Cutting planes from counting electrons and coupling spins: 5 electrons in 6 orbitals of CaB at 3.00 Å

CaB, with its nuclei 3.00 Å apart along z. We keep 5 electrons in 6 localized ROHF/def2-SVP orbitals of the quartet, and freeze the other 20. Filled in the mean field: 1 = σ(Ca–B). Half filled: 2 = s(Ca), 3 = px(B), 4 = py(B). Empty: 5 = px(Ca), 6 = σ*(Ca–B).

H = Σ h_pq E_pq + ½ Σ (pq|rs)(E_pq E_rs − δ_qr E_ps), where E_pq = a_p†a_q + b_p†b_q, and a and b annihilate up and down electrons. Our bounds are for this finite model, defined by these rounded integrals, with h_pq = h_qp, (pq|rs) = (qp|rs) = (rs|pq) and all others zero. All energies are in millihartree.
h11 = −1659, h22 = −820, h33 = −1347, h44 = −1347, h55 = −809, h66 = −889, h12 = 79, h16 = 140, h26 = −146, h35 = 141
(11|11) = 418, (11|22) = 149, (11|33) = 373, (11|44) = 373, (11|55) = 188, (11|66) = 237, (22|22) = 239, (22|33) = 147, (22|44) = 147, (22|55) = 216, (22|66) = 206, (33|33) = 362, (33|44) = 328, (33|55) = 186, (33|66) = 222, (44|44) = 362, (44|55) = 178, (44|66) = 222, (55|55) = 233, (55|66) = 209, (66|66) = 233
(12|12) = 8, (13|13) = 74, (14|14) = 74, (15|15) = 9, (16|16) = 30, (23|23) = 4, (24|24) = 4, (25|25) = 45, (26|26) = 36, (34|34) = 17, (35|35) = 27, (36|36) = 13, (45|45) = 3, (46|46) = 13, (56|56) = 18
(11|12) = −33, (11|16) = −60, (11|26) = 45, (11|35) = −61, (22|12) = 12, (22|16) = 6, (22|26) = −23, (22|35) = 14, (33|12) = −29, (33|16) = −48, (33|26) = 40, (33|35) = −56, (44|12) = −29, (44|16) = −48, (44|26) = 40, (44|35) = −49, (55|12) = 7, (55|16) = 2, (55|26) = 6, (55|35) = 10, (66|12) = 2, (66|16) = −4, (66|26) = 10, (66|35) = −3
(12|16) = 13, (12|26) = −4, (12|35) = 13, (13|15) = −19, (13|23) = −7, (13|25) = 14, (13|36) = −7, (13|56) = 20, (14|24) = −7, (14|46) = −7, (15|23) = 5, (15|25) = 4, (15|36) = 9, (16|35) = 24, (23|25) = 6, (23|36) = 6, (23|56) = 3, (24|46) = 6, (25|36) = 9, (25|56) = 12, (26|35) = −4, (34|45) = −4, (36|56) = 6

How far can a lower bound on the energy E of the lowest quartet be raised by linear inequalities that can be derived by hand, with no new matrix conditions? The variational 2-RDM (two-electron reduced density matrix) lower bound, or bootstrap, is a semidefinite program. Its unknowns are the one- and two-body moments (expectation values), and it minimizes ⟨H⟩ under conditions that the true state meets. The moments that it finds, the minimizer, need not be those of any state. They can be taken real, and averaged over spin rotations and the changes of orbitals' signs that leave H unchanged. For an open shell, averaging over rotations makes the program smaller but the bound weaker. We start with the sum rules ⟨N⟩ = 5, ⟨E_pq N⟩ = 5⟨E_pq⟩ and ⟨S²⟩ = 15/4, and with ⟨O†O⟩ ≥ 0 for every O that removes two electrons (the P condition), adds two (Q) or moves one (G). At each step we try several further conditions, and keep the cheapest that gains at least nine tenths as much as the best.

For orbital 1, say, α1 = a1†a1, β1 = b1†b1, α1′ = 1 − α1, n1 = E11, m1 = 2 − n1, q1 = n1 − 1, S1 is its spin, and z1, s1 and d1 project on zero, single and double occupation. A configuration lists the number of electrons in each orbital. The upper bound comes from a truncated configuration-interaction (CI) trial state, here CI in the configurations 211100, 110111, 111101, 200111, 210110, 102110, 012110, 120110, 011102, 121100, 021101 and 101120, at −4189.124. Its main configurations, with their weights rounded down, are 211100 98.2%, 110111 0.29%, 111101 0.27%, 200111 0.23%, 210110 0.21%, 102110 0.19%. We build several such states with the help of full CI, which is affordable here, and pick one with a small error. Full CI also guides the search, by showing how much is left to gain. Numbers are computed in floating point unless they are called proved. Proved bounds are rounded outwards. Unproved energies and gains can be off by 1 in their last digit, as we round them so that they add up. Working uses the printed numbers, an expectation value given without working uses the unrounded moments, and a 0 may be a small number rounded.

Step 1. P, Q and G give −4195.055, which leaves a gap of 5.931. We show a few of the moments, rounded, in units of 10⁻⁴. We mostly pick ones that differ a lot from the trial state's, or that a test below depends on.
moment | meaning | trial state | minimizer
m1 | holes in σ(Ca–B) | 157 | 434
n5 | electrons in px(Ca) | 123 | 420
q2 | excess electrons in s(Ca) | −19 | 94
z1 | σ(Ca–B) empty | 28 | 172
q2n5 | excess electrons in s(Ca) times electrons in px(Ca) | −34 | −219
S1·S4 | spin correlation of σ(Ca–B) and py(B) | 20 | 99
E61E53 | electrons from σ(Ca–B) to σ*(Ca–B) and from px(B) to px(Ca) | −663 | −1114
Against the trial state, the minimizer changes the terms of H that move no electrons by +10.35. Among the others, it saves most on moving two electrons from σ(Ca–B) and px(B) to px(Ca) and σ*(Ca–B) (−2.34), then two electrons from σ(Ca–B) and s(Ca) to px(B) and px(Ca) (−2.27), then a pair from σ(Ca–B) to px(B) (−1.97).

To find the numbered tests, we scan thousands of simple inequalities at the minimizer, and pick a few that it breaks, favouring short ones with a large estimated gain.

(1) X = q2 + n5, the electrons in s(Ca) and px(Ca) less 1, takes integer values, so X² ≥ X.
⟨X⟩ = ⟨q2 + n5⟩ = 94 + 420 = 514
⟨X²⟩ = ⟨1 + n5 − s2 + 2 d5 + 2 q2n5⟩ = 10000 + 420 − 9794 + 2(35) + 2(−219) = 258
⟨½X(X − 1)⟩ = ½(258) − ½(514) = −128, which is impossible. The trial state gives 12.4.

(2) The spin of py(B) can couple to σ(Ca–B) only while that holds one electron, and S1·S4 is −¾ in a singlet and ¼ in a triplet. So S1·S4 ≤ ¼ s1.
⟨¼ s1 − S1·S4⟩ = ¼(91) − 99 ≈ −76, which is impossible. The trial state gives 5.3.

(3) W = S1·S6 − 3 S1·S4 vanishes unless σ(Ca–B) has an unpaired electron. If only orbital 6 has one too, W ≥ −¾, and if only 4 has, W ≥ −¾. If both have, W is −½ in the quartet and ½ ± ½√13 in the doublets. So, rounding down, W ≥ −(11/8) s1.
⟨(11/8) s1 + S1·S6 − 3 S1·S4⟩ = (11/8)(91) + (−41) − 3(99) ≈ −213, which is impossible. The trial state gives 65. Mixing in 213/278 ≈ 77% of the trial state would repair it, so alone it can close at most that much of the gap.

A condition's cost is its number of Lagrange multipliers: one for an equation or inequality, and r(r + 1)/2 for each spin block with r rows, which makes 2034 for P, Q and G. Its gain is the rise in the bound when we add it and solve again.
condition | cost | gain
(1) alone | 1 | 0.505
(2) alone | 1 | 0.750
(3) alone | 1 | 0.442
(1), (2) and (3) | 3 | 1.314
(1) for every choice of orbitals | 15 | 0.550
(2) for every choice of orbitals | 30 | 0.821
(3) for every choice of orbitals | 120 | 0.442
We keep (1), (2) and (3), and the gap falls to 4.617.

Step 2.
moment | meaning | trial state | minimizer
n5 | electrons in px(Ca) | 123 | 339
q4 | excess electrons in py(B) | 0 | −119
s4 | py(B) singly occupied | 10000 | 9880
q2n6 | excess electrons in s(Ca) times electrons in σ*(Ca–B) | −20 | −152
E61E53 | electrons from σ(Ca–B) to σ*(Ca–B) and from px(B) to px(Ca) | −663 | −1089

(4) X = α4 + β4 − α1′ takes integer values, so X(X − 1) ≥ 0.
⟨½X(X − 1)⟩ = ⟨α1′ − α1′α4 − α1′β4 + α4β4⟩ = 173 − 104 − 122 + 1 = −52, which is impossible. The trial state gives 0.

(5) X = q2 + n6, the electrons in s(Ca) and σ*(Ca–B) less 1, takes integer values, so X² ≥ X.
⟨X⟩ = ⟨q2 + n6⟩ = 21 + 216 = 237
⟨X²⟩ = ⟨1 + n6 − s2 + 2 d6 + 2 q2n6⟩ = 10000 + 216 − 9862 + 2(45) + 2(−152) = 140
⟨½X(X − 1)⟩ = ½(140) − ½(237) = −48.5, which is impossible. The trial state gives 38. So alone it can close at most 48.5/86.5 ≈ 56% of the gap.

(6) While py(B) holds one electron, the other orbitals have spin 1 or 2, to make 3/2 in all. Then S4·S = ½(S² + S4² − (S − S4)²) is 5/4 or −¾. So S4·S ≤ (5/4) s4.
⟨S4·S⟩ = ⟨¾ s4 + S1·S4 + S2·S4 + S3·S4 + S4·S5 + S4·S6⟩ = ¾(9880) + 26 + 2459 + 2447 + 84 + 13 = 12439
⟨(5/4) s4 − S4·S⟩ = (5/4)(9880) − 12439 = −89, which is impossible. The trial state gives 8.1.

condition | cost | gain
(4) alone | 1 | 0.126
(5) alone | 1 | 0.104
(6) alone | 1 | 0.217
(4), (5) and (6) | 3 | 0.351
(6) for every choice of orbitals | 6 | 0.219
(5) for every choice of orbitals | 15 | 0.104
(4) for every choice of orbitals | 30 | 0.134
We keep (4), (5) and (6), and the gap falls to 4.266.

Step 3.
moment | meaning | trial state | minimizer
m1 | holes in σ(Ca–B) | 157 | 308
n5 | electrons in px(Ca) | 123 | 311
z1 | σ(Ca–B) empty | 28 | 110
q4n6 | excess electrons in py(B) times electrons in σ*(Ca–B) | 0 | 29
E61E53 | electrons from σ(Ca–B) to σ*(Ca–B) and from px(B) to px(Ca) | −663 | −1048

(7) An orbital that is empty or doubly occupied acts as a spin ½ (Anderson's pseudospin), which adding a pair flips. W = ¼[(n4 − 1)(n6 − 1) − (E46² + E64²)] is a product of the pseudospins of py(B) and σ*(Ca–B). It is ¼ or −¾ if neither is singly occupied, and otherwise 0. So W ≤ ¼(1 − s4).
⟨¼(1 − s4) − W⟩ = ⟨¼ + ¼ q4 − ¼ s4 − ¼ q4n6 + ½ E64²⟩ = 2500 + ¼(−24) − ¼(9976) − ¼(29) + ½(−3) = −8.75, which is impossible. The trial state gives 0.

(8) The spin of px(Ca) can couple to σ(Ca–B) only while that holds one electron. So S1·S5 ≤ ¼ s1.
⟨¼ s1 − S1·S5⟩ = ¼(88) − 37 = −15, which is impossible. The trial state gives 9.9. So alone it can close at most 15/24.9 ≈ 60% of the gap.

(9) X = α4 + β4 − α6 takes integer values, so X(X − 1) ≥ 0.
⟨½X(X − 1)⟩ = ⟨α6 + α4β4 − α4α6 − β4α6⟩ = 102 + 0 − 52 − 65 = −15, which is impossible. The trial state gives 0.

A triangle inequality says that the probabilities of an occupation pattern on three spin orbitals and of its opposite have a nonnegative sum.
condition | cost | gain
(7) alone | 1 | 0.036
(8) alone | 1 | 0.058
(9) alone | 1 | 0.037
(7), (8) and (9) | 3 | 0.093
(7) for every choice of orbitals | 30 | 0.036
(8) for every choice of orbitals | 30 | 0.090
(9) for every choice of orbitals | 30 | 0.046
all triangle inequalities | 440 | 0.048
We keep (7), (8) and (9), and the gap falls to 4.173.

In one more step we solve with 5 conditions, but the one that we would keep narrows the gap by under 1%. We stop without it.

Erdahl's T1 condition is ⟨O†O + OO†⟩ ≥ 0 for any sum O of products of three annihilators. The three-body terms cancel. T2 is like T1, but for products of a creator followed by two annihilators. T2′ extends T2 by letting each of its two squares add its own single annihilators, on any of the same orbitals, to O.
These three additions cost 9, and close 30% of the gap. Leaving out each addition in turn would lose 0.826, 0.412 and 0.093. For comparison, P, Q and G would leave 2.252 with all of T1 at a cost of 2695, or 0.996 with all of T2′ at a cost of 30201. On top of all of T2′, our inequalities would still gain 0.102, so it doesn't imply them all.

For the member of the multiplet with Sz = S, which S₊ annihilates, instead of the average over rotations, P, Q and G alone would cost 5772 and leave an energy gap of 0.445.

For the conditions that we kept, the Lagrange multipliers write H as a constant plus terms with nonnegative expectation values (a sum-of-squares certificate, too long to print). Rounding them and the trial state, checking in exact arithmetic and rounding the result outwards proves −4193.297 ≤ E ≤ −4189.124.
Evaluating the certificate in the trial state shows where the remaining gap is, rounded so as to add up: 0.880 in P, 0.676 in Q, 2.186 in G, 0.191 in (1), (2) and (3), 0.183 in (4), (5) and (6) and 0.057 in (7), (8) and (9). Full CI gives −4189.546, so 0.422 of the gap is the trial state's own error.